Which solvable potential comes closest to a Coulomb potential with delayed screening in two dimensions?

In the continuum in two dimensions, H = −½∇² + V(r) in atomic units, with V(r) = −(1/r + 0.02)e^(−0.02r). With n radial nodes, bound the levels (n = 0, m = 0), (n = 0, |m| = 1), (n = 0, |m| = 2) and (n = 2, m = 0) by pointwise comparison with solvable potentials. Errors, in brackets, are relative to the binding energy.

Bounds are rounded outwards (lower ones down, upper ones up). Errors and the gap come from the printed numbers.

Let U be V plus the centrifugal term. If U − W ≥ c everywhere, min–max puts each level above c plus W's level, and U − W ≤ c puts it below. Each c is proved in interval arithmetic, for rounded parameters. Only some of the forms tried are listed. On each side the last is the best, leaving aside any that barely improves on a simpler one or whose fitted range far exceeds the state's radius. Errors are measured from the middle of the node count's interval.

For n = 0, m = 0, U = −(1/r + 0.02)e^(−0.02r) − 0.125/r², and a validated node count gives −1.9999010 < E < −1.9999009.
- The Coulomb form, W = ½[s(s − 1)/r² − b/r], has the level ½[−b²/(2n + 2s)²]. With s = 0.5 and b = 2: W = −0.125/r² − 1/r and U − W ≥ 0, tightest at r = 0. Adding ½[−(2/1)²] ≈ −2.0000000 gives E ≥ −2.000000 (0.0050%).
- From below, the search found no gain from moving s away from 0.5 in the Coulomb form.
- Coulomb, with s = 0.5 and b = 2: W = −0.125/r² − 1/r and U − W ≤ 0.00597, tightest at r ≈ 90. Adding ½[−(2/1)²] ≈ −2.00000 gives E ≤ −1.9940 (0.30%).
- From above, the search found no gain from moving s away from 0.5 in the Coulomb form.
The gap is 0.30%. This is how far the two best curves lie from U:
r | 0.054 | 0.17 | 0.42 | 0.84 | 1.5
probability inside r | 2% | 15% | 50% | 85% | 98%
Coulomb, below | 0.00001 | 0.00003 | 0.0001 | 0.0002 | 0.0003
Coulomb, above | 0.0060 | 0.0059 | 0.0059 | 0.0058 | 0.0057

For n = 0, |m| = 1, U = −(1/r + 0.02)e^(−0.02r) + 0.375/r², and a validated node count gives −0.2216517 < E < −0.2216516.
- Coulomb, with s = 1.5 and b = 2: W = 0.375/r² − 1/r and U − W ≥ 0, tightest at r = 0 and ∞. Adding ½[−(2/3)²] ≈ −0.222222 gives E ≥ −0.22223 (0.26%).
- Coulomb, with s = 1.5 and b = 2: W = 0.375/r² − 1/r and U − W ≤ 0.00597, tightest at r ≈ 90. Adding ½[−(2/3)²] ≈ −0.22222 gives E ≤ −0.2162 (2.5%).
- Kratzer, with s = 1.51 and b = 2.03: W = 0.38505/r² − 1.015/r and U − W ≤ 0.00614, tightest at r ≈ 86. Adding ½[−(2.03/3.02)²] ≈ −0.22592 gives E ≤ −0.2197 (0.88%).
- The trigonometric Rosen–Morse form, W = ½[s(s − 1)α²/sin²(αr) − bα cot(αr)], has the level ½[−b²/(2n + 2s)² + α²(n + s)²] inside a wall at π/α. With α = 0.024, s = 1.5 and b = 2: W = 0.000216/sin²(0.024r) − 0.024 cot(0.024r) and U − W ≤ −0.0000659, tightest at r ≈ 1.5. Adding ½[0.036² − (2/3)²] ≈ −0.2215742 gives E ≤ −0.221640 (0.0053%).

For n = 0, |m| = 2, U = −(1/r + 0.02)e^(−0.02r) + 1.875/r², and a validated node count gives −0.0786676 < E < −0.0786675.
- Coulomb, with s = 2.5 and b = 2: W = 1.875/r² − 1/r and U − W ≥ 0, tightest at r = 0 and ∞. Adding ½[−(2/5)²] ≈ −0.08000 gives E ≥ −0.0800 (1.7%).
- Kratzer, with s = 2.47 and b = 1.96: W = 1.81545/r² − 0.98/r and U − W ≥ −0.000684, tightest at r ≈ 4.9. Adding ½[−(1.96/4.94)²] ≈ −0.078710 gives E ≥ −0.07940 (0.93%).
- Coulomb, with s = 2.5 and b = 2: W = 1.875/r² − 1/r and U − W ≤ 0.00597, tightest at r ≈ 90. Adding ½[−(2/5)²] ≈ −0.08000 gives E ≤ −0.0740 (5.9%).
- Kratzer, with s = 2.56 and b = 2.11: W = 1.9968/r² − 1.055/r and U − W ≤ 0.007073, tightest at r ≈ 4.8. Adding ½[−(2.11/5.12)²] ≈ −0.084917 gives E ≤ −0.07784 (1.1%).
- Trigonometric Rosen–Morse, with α = 0.021, s = 2.5 and b = 2: W = 0.000826875/sin²(0.021r) − 0.021 cot(0.021r) and U − W ≤ 0.0000013, tightest at r ≈ 11. Adding ½[0.0525² − (2/5)²] ≈ −0.0786219 gives E ≤ −0.078620 (0.060%).

For n = 2, m = 0, U = −(1/r + 0.02)e^(−0.02r) − 0.125/r², and a validated node count gives −0.078358 < E < −0.078357.
- Coulomb, with s = 0.5 and b = 2: W = −0.125/r² − 1/r and U − W ≥ 0, tightest at r = 0 and ∞. Adding ½[−(2/5)²] ≈ −0.08000 gives E ≥ −0.0800 (2.1%).
- The Eckart form, W = ½[s(s − 1)α²/sinh²(αr) − bα coth(αr)], has the level ½[−b²/(2n + 2s)² − α²(n + s)²] if b > 2α(n + s)². With α = 0.0022, s = 0.5 and b = 2.01: W = −0.000000605/sinh²(0.0022r) − 0.002211 coth(0.0022r) and U − W ≥ 0.001939, tightest at r ≈ 5.4. Adding ½[−(2.01/5)² − 0.0055²] ≈ −0.080817 gives E ≥ −0.07888 (0.67%).
- Coulomb, with s = 0.5 and b = 2: W = −0.125/r² − 1/r and U − W ≤ 0.00597, tightest at r ≈ 90. Adding ½[−(2/5)²] ≈ −0.08000 gives E ≤ −0.0740 (5.6%).

By these comparisons, the step from (n = 0, |m| = 2) up to (n = 2, m = 0) is between −0.0003 and 0.0054, which leaves their order open.